Ground state of 5 logarithmic charges on the interval (−1, 3) beside 3 fixed charges

5 classical unit charges move on the interval (−1, 3), with the pair energy −ln|x − x′|. Each also has the energy U(x) = −3 ln|x + 1| − 3 ln|x| − 2 ln|x − 3|, from a charge 3 fixed at −1, a charge 3 fixed at 0 and a charge 2 fixed at 3. Find the lowest energy E₀, and how many charges lie on each side of 0.

Bounds, including the cost of any other n, are rounded outwards (lower ones down, upper ones up). Gaps come from the printed bounds.

With the order fixed, and the number n of charges left of 0, every term is convex, so the energy lies above its tangent plane and a stationary point is that sector's minimum. Following Stieltjes, let y = Π(x − x_i). The force on x_i from the other mobile charges is y″/(2y′), and must equal U′ = −3/(x + 1) − 3/x − 2/(x − 3). So (x³ − 2x² − 3x)y″ + (16x² − 26x − 18)y′ vanishes at all 5 zeros of y, and is a multiple of y. The leading power fixes the factor as 100x + λ, with λ still free.

Moving 100xy to the left leaves a tridiagonal eigenvalue problem for λ:
1 ↦ −100x
x ↦ −84x² − 26x − 18
x² ↦ −66x³ − 56x² − 42x
x³ ↦ −46x⁴ − 90x³ − 72x²
x⁴ ↦ −24x⁵ − 128x⁴ − 108x³
x⁵ ↦ −170x⁵ − 150x⁴
The leading minors of λ minus this matrix, by the three-term recursion, are
λ
λ² + 26λ − 1800
λ³ + 82λ² − 3872λ − 100800
λ⁴ + 172λ³ − 1244λ² − 572832λ − 518400
λ⁵ + 300λ⁴ + 15804λ³ − 1139440λ² − 54604800λ + 434419200
λ⁶ + 470λ⁵ + 63204λ⁴ + 928040λ³ − 243831200λ² − 6786201600λ + 75717504000

The last has 6 real roots. Each gives a y with a different n, as isolating its zeros in interval arithmetic shows, so every sector is covered. Σx and E use the unrounded zeros.
λ | Σx | zeros | n | E, at least
−231.356 | −2.557 | −0.83, −0.68, −0.514, −0.346, −0.187 | 5 | 24.7379
−161.807 | 0.341 | −0.797, −0.62, −0.429, −0.238, 2.425 | 4 | 7.1177
−98.941 | 2.961 | −0.753, −0.54, −0.312, 1.992, 2.574 | 3 | −5.8365
−42.406 | 5.316 | −0.69, −0.422, 1.585, 2.194, 2.65 | 2 | −14.5880
8.626 | 7.443 | −0.588, 1.214, 1.811, 2.309, 2.697 | 1 | −19.4497
55.883 | 9.412 | 0.896, 1.447, 1.951, 2.387, 2.73 | 0 | −20.548416
Each sector attains its E, so −20.548416 ≤ E₀ ≤ −20.548415, with n = 0. Any other n costs at least 1.0 more. For n = 0, y ≈ x⁵ − 9.412x⁴ + 34.36x³ − 60.55x² + 51.20x − 16.49.

Cluster bounds, for comparison. Averaging over all subsets of m charges, E is 20/(m(m − 1)) times the mean energy of a subset in the weaker field tU, with t = (m − 1)/4. The same equation gives a subset's minimum. The last column is the gap per pair, relative to the unit coupling.
m | t | best positions | minimum | factor | lower bound | gap
2 | 1/4 | 1.175, 2.586 | −2.57823 | 10 | −25.783 | 52%
3 | 1/2 | 1.028, 1.952, 2.665 | −6.85541 | 10/3 | −22.852 | 23%
4 | 3/4 | 0.948, 1.635, 2.24, 2.705 | −12.85764 | 5/3 | −21.430 | 8.8%